A one-dimensional cluster A₂B₂ with contact forces

The real line holds two bosons A of mass 1 and two bosons B of mass 4. H = Σpᵢ²/2mᵢ + Σgᵢⱼδ(xᵢ − xⱼ) over six pairs (ħ = 1), where g(AA) = −1, g(AB) = −1 and g(BB) = −2. Is A₂B₂ stable, and where is the bottom E of its spectrum?

Decimal bounds, including those on the margin of stability, are rounded outwards (lower ones down, upper ones up). Percentages come from the printed bounds.

A pair of reduced mass μ has the cusp exp(−κ|x|), with κ = −μg: κ(AA) = 1 × 1/2 = 1/2, κ(AB) = 1 × 4/5 = 4/5 and κ(BB) = 2 × 2 = 4. So A₂ is bound at −½ × 1/2 × 1 = −1/4, AB is bound at −½ × 4/5 × 1 = −2/5 and B₂ is bound at −½ × 4 × 2 = −4.

Hall–Post: the internal kinetic energy is the sum of the pairs' relative ones with weights (mᵢ + mⱼ)/10, and each weight divides that pair's energy. That gives E ≥ −(1/4)/(1/5) − 4 × (2/5)/(1/2) − 4/(4/5) = −189/20 = −9.4500.

Barta: E is at least the least Hψ/ψ of any positive ψ. The product ψ of the six cusps cancels every δ, and decays in each gap at the rate a = Σκ of the pairs spanning it. With vᵢ = −∂ᵢ ln ψ/mᵢ, the four orderings up to reflection have
ordering | a | v | Hψ/ψ = −Σ½mv² | probability
AABB | 21/10, 16/5, 28/5 | −21/10, −11/10, −3/5, 7/5 | −441/200 − 121/200 − 18/25 − 98/25 = −149/20 | 183/425
ABAB | 21/10, 61/10, 28/5 | −21/10, −1, 1/2, 7/5 | −441/200 − 2 − 1/8 − 98/25 = −33/4 | 96/425
ABBA | 21/10, 61/10, 21/10 | −21/10, −1, 1, 21/10 | −441/200 − 2 − 2 − 441/200 = −841/100 | 128/425
BAAB | 28/5, 61/10, 28/5 | −7/5, −1/2, 1/2, 7/5 | −98/25 − 1/8 − 1/8 − 98/25 = −809/100 | 18/425
The least value, in ABBA, proves E ≥ −841/100 = −8.4100. The probabilities go as 1/Πa, halved for ABBA and BAAB with no separate mirror image, and averaging gives E ≤ −67549/8500 ≤ −7.9469.

The v need not be a gradient. Squaring ∂ᵢ + mᵢvᵢ proves E ≥ −max Σ½mv² whenever the separation speeds of two neighbours, before and after their exchange, add up to at least −2g: 2 for AA, 2 for AB and 4 for BB. The optimum rounds to this, with v reversed and negated in mirror images.
ordering | v | Σ½mv²
AABB | −2.22, −1.22, −0.57, 1.43 | 7.948
ABAB | −2.08, −0.97, 0.38, 1.39 | 7.9814
ABBA | −1.99, −1, 1, 1.99 | 7.9601
BAAB | −1.39, −0.5, 0.5, 1.39 | 7.9784
In AABB, for instance, AA has 2 × 1 = 2, AB has 0.65 + 1.35 = 2 with ABAB and BB has 2 × 2 = 4. Hence E ≥ −7.9814.

For an upper bound, let the rate in a gap depend freely on the two groups that it separates: a = 2.1 for A–AB₂, 5.6 for B–A₂B, 3.3 for A₂–B₂ and 6 for AB–AB.
ordering | probability | v | Σ½mv² | contacts Σga
AABB | 0.4190 | −2.1, −1.2, −0.575, 1.4 | 7.506 | −2.1 − 3.3 − 11.2 = −16.6
ABAB | 0.2305 | −2.1, −0.975, 0.4, 1.4 | 8.106 | −2.1 − 6 − 5.6 = −13.7
ABBA | 0.3073 | −2.1, −0.975, 0.975, 2.1 | 8.213 | −2.1 − 12 − 2.1 = −16.2
BAAB | 0.0432 | −1.4, −0.4, 0.4, 1.4 | 8.000 | −5.6 − 6 − 5.6 = −17.2
The unrounded entries give E ≤ −7.9517, and sums of 3, 8 and 24 such functions, with identical particles told apart and then symmetrized, give −7.9542, −7.9558 and −7.9563 (0.90 s).

Against E ≤ −7.9563, relative gaps are 19% for Hall–Post, 5.7% for Barta and 0.059% for the unrounded v, whose bound is −7.9610 (10 ms). Uncertified, the optimum's multipliers (and the trial state) give probability 0.400 (0.410) to AABB, 0.324 (0.317) to ABBA and 0.232 (0.230) to ABAB, the trial state's three likeliest orderings, while ⟨δ⟩ is 1.15 (1.14) for AA, 1.58 (1.58) for AB and 4.23 (4.23) for BB.

The same bound on the fragments gives thresholds of at least −5.4866 for A + AB₂, −17/4 for A₂ + B₂, at least −1.4035 for B + A₂B and −4/5 for AB + AB. So A₂B₂ is stable, by at least 2.4697, or about 31% of |E|.